The form factor and mean inverse radius of a muon around an exponentially smeared nucleus, for l = 1

One particle moves in the 3D continuum with H = −½∇² + V, where V = −1/r + (1/r + 1/2) exp(−r). Its lowest state with angular momentum l = 1 is ψ, with energy E₀. Enclose the form factor F = ⟨sin(qr)/(qr)⟩ at q = 1/4 and the mean inverse radius ⟨1/r⟩, using trial functions that are r exp(−κr) times a polynomial of n terms. Bounds are rounded outwards. Widths are taken from the printed bounds; other table entries, intermediate steps and diagnostics use unrounded values.

The bound τ is rounded up, except where it multiplies another number. The table's energies E are rounded up too.

The exponential terms are positive, so V ≥ −1/r, and the second l = 1 level is at least that Coulomb problem's, β = −1/18.

Take the radial trial function φ = g = r exp(−r/3). Averages over the density g²r² are [rᵏ exp(−μr)] = (4/729)(k + 4)!/(2/3 + μ)^(k + 5). Hφ = hg, with h = −1/(3r) − 1/18 + (1/r + 1/2) exp(−r). So E = [h] = −1/18 − 1/18 + 8/1875 + 16/3125 = −2861/28125 ≈ −0.10172, and [h²] ≈ 0.0108029, which before rounding leaves the variance σ² ≈ 0.00045508. By Temple and Eckart, φ's angle to ψ has tan θ ≤ τ = σ/(β − E) = 0.021333/0.046169 ≈ 0.4621.

Expanding ⟨ψ|A|φ⟩ about either state shows that their means differ by at most τ(Δ + Δ_ψ), where Δ and Δ_ψ are the standard deviations of A in φ and ψ. For A = sin(r/4)/(r/4), φ has ⟨A⟩ ≈ 0.5077 and ⟨A²⟩ = 5464/15625, so Δ = 0.3032. The gap limits ψ's spread: Aψ's excited part has the energy ½⟨A′²⟩, so Δ_ψ² ≤ ⟨A′²⟩/(2(β − E)) ≤ 0.4114², as |A′| ≤ 1/8. So ⟨A⟩ ≤ 0.5077 + 0.4621×(0.3032 + 0.4114) ≈ 0.838, and likewise ⟨A⟩ ≥ 0.177.

For A = 1/r, φ has ⟨A⟩ = 1/6 ≈ 0.1667 and ⟨A²⟩ = 1/27, so Δ = 0.09623. For l = 1, the kinetic energy T obeys T/2 − 1/r ≥ −1/4, so T ≤ 2(H + 1/4), and Hardy's 1/r² ≤ 8T/9 gives Δ_ψ² ≤ 0.2636 − ⟨A⟩² ≤ 0.5081², with the lower bound found next. So ⟨A⟩ ≤ 0.1667 + 0.4621×(0.09623 + 0.5081) ≈ 0.446. From below, A ≥ 0 is enough (Weinhold): ⟨A⟩ ≥ ⟨ψ|A|φ⟩²/0.1667 ≥ (0.1667 − 0.4621×0.09623)²/(0.1667(1 + τ²)) ≈ 0.07384.

Each row takes the round κ with the least τ, in a range set by a numerical estimate of ⟨r⟩, with round coefficients up to n = 2 and Ritz vectors beyond, all evaluated in exact rationals. The times leave out the search:
n | κ | ms | E | σ | τ | F in φ | in ψ | ⟨1/r⟩ in φ | in ψ
1 | 1/3 | 0.7 | −0.101724 | 0.0213 | 0.463 | 0.5077 | [0.177, 0.838] | 0.1667 | [0.073, 0.446]
2 | 1/2 | 1 | −0.104600 | 0.00564 | 0.115 | 0.6012 | [0.526, 0.676] | 0.1852 | [0.161, 0.252]
3 | 1/2 | 3 | −0.104824 | 0.00380 | 0.0771 | 0.6286 | [0.579, 0.678] | 0.1936 | [0.177, 0.238]
4 | 1/2 | 2 | −0.104850 | 0.00183 | 0.0372 | 0.6274 | [0.603, 0.652] | 0.1938 | [0.186, 0.215]
6 | 5/8 | 5 | −0.104852 | 0.000925 | 0.0188 | 0.6274 | [0.615, 0.640] | 0.1938 | [0.190, 0.205]
8 | 2/3 | 8 | −0.104852 | 4.66×10⁻⁵ | 0.000946 | 0.6274 | [0.6267, 0.6280] | 0.19378 | [0.19359, 0.19433]
12 | 3/4 | 22 | −0.104852 | 2.24×10⁻⁶ | 4.55×10⁻⁵ | 0.627360 | [0.627331, 0.627390] | 0.193785 | [0.193775, 0.193811]

The last intervals are 0.0094% and 0.019% of their middles wide. Finite differences (uncertified) give F = 0.6274 and ⟨1/r⟩ = 0.1938, and the rest of the spectrum from −0.0494, so β keeps 89% of the gap. The worked φ's true tan θ is 0.23, against 0.47. For F, the true Δ_ψ is 0.241, against the last row's bound of 0.399.